Three proposed lower bounds for three attracting masses, 1, 1 and 7

In the 3D continuum (ħ = 1), three particles with masses 1, 1 and 7 have
H = p₁²/2 + p₂²/2 + p₃²/14 − 2/r₁₂ − 1/r₁₃ − 3/r₂₃.
E is the bottom of the spectrum at zero total momentum, with no exchange symmetry imposed.
Test these claims.
(a) Give the pairs 2/9, 8/9 and 8/9 of their own relative kinetic energy, which divides their ground states by those numbers: E ≥ −1/(2/9) − (7/16)/(8/9) − (63/16)/(8/9).
(b) Replace each −g/r by its tangent in r², −3g/(2d) + gr²/(2d³), with g/d³ = 0.3mᵢmⱼ. All six modes then have frequency √2.7, so E ≥ 3√2.7 − 1.5·(1.2^(1/3) + 2.1^(1/3) + 18.9^(1/3)).
(c) With reduced masses 1/2, 7/8 and 7/8, no pair can lie below its own ground state, so E ≥ −1 − 7/16 − 63/16.

Final and intermediate bounds are rounded outwards (lower ones down, upper ones up) unless marked otherwise, with their coefficients rounded in the safe direction. Gaps come from the printed bounds.

1. A trial state. Any state's mean energy bounds E from above. Put r₁₂ = x + y, r₁₃ = x + z, r₂₃ = y + z, with volume r₁₂r₁₃r₂₃ dx dy dz. For the weight exp(−αx − βy − γz), let Π = αβγ. In units of 1/Π³, the overlap (the integral of 1) is 2(α + β + γ)(αβ + αγ + βγ) − 4Π, and the integral of 1/r₁₂ is 2α²β² + (α + β + γ)Π. By parts, ψ = e^(−F) has ⟨p²⟩ = ⟨∇²F⟩/2. Take ψ = exp(−r₁₂/2 − r₁₃ − 2r₂₃).
ψ² has (α, β, γ) = (3, 5, 6), Π = 90 and overlap 2·14·63 − 4·90 = 1404. 1/r₁₂ gives 2·15² + 1260 = 1710, 1/r₁₃ gives 2·18² + 1260 = 1908 and 1/r₂₃ gives 2·30² + 1260 = 3060.
Then p₁² gives (1/2)·1710 + 1908 = 2763, p₂² gives (1/2)·1710 + 2·3060 = 6975 and p₃² gives 1908 + 2·3060 = 8028. The kinetic energy is (1/2)·2763 + (1/2)·6975 + (1/14)·8028 = 38097/7 and the net attraction is 2·1710 + 1908 + 3·3060 = 14508.
Multiplying the exponents by λ gives ⟨H⟩ ≤ 3.8764λ² − 10.333λ. At λ ≈ 1.333, E ≤ −10.333²/(4·3.8764) ≤ −6.885.

2. A bound that holds. Each of these momenta is conjugate to its pair's separation, and is squared using p₁ + p₂ + p₃ = 0:
k₁₂ = 0.7p₁ − 0.3p₂, k₁₂² = 0.7p₁² + 0.3p₂² − 0.21p₃²
k₁₃ = 0.9p₁ − p₃/10, k₁₃² = 0.9p₁² − 0.09p₂² + p₃²/10
k₂₃ = 0.7p₂ − 0.3p₃, k₂₃² = −0.21p₁² + 0.7p₂² + 0.3p₃²
The kinetic energy is at least 0.53k₁₂² + 0.264k₁₃² + 0.521k₂₃², term by term:
p₁²: 0.7·0.53 + 0.9·0.264 − 0.21·0.521 ≤ 1/2
p₂²: 0.3·0.53 − 0.09·0.264 + 0.7·0.521 ≤ 1/2
p₃²: −0.21·0.53 + 0.1·0.264 + 0.3·0.521 ≤ 1/14
As ak² − g/r ≥ −g²/(4a), E ≥ −(4/0.53 + 1/0.264 + 9/0.521)/4 ≥ −7.153.

3. The claims.
(a) comes to −9.422 (rounded down), and is sound. At zero total momentum the pairs' kinetic energies add up to the total with the weights (mᵢ + mⱼ)/9, which are 2/9, 8/9 and 8/9.
(b) comes to −2.581 (rounded down), and is false: the trial state lies at least 4.304 below it. −1/r is concave in r², so its tangents lie above it, and the number is an upper bound.
(c) comes to −5.375, and is false: the trial state lies at least 1.51 below it. At zero total momentum the pairs' kinetic energies add up to the total only with the weights (mᵢ + mⱼ)/9, which are 2/9, 8/9 and 8/9.

Result: −7.153 ≤ E ≤ −6.885. Relative to the trial state's total binding, 6.885, the gaps are 3.9% (shared kinetic energy) and 36.8% (claim (a)).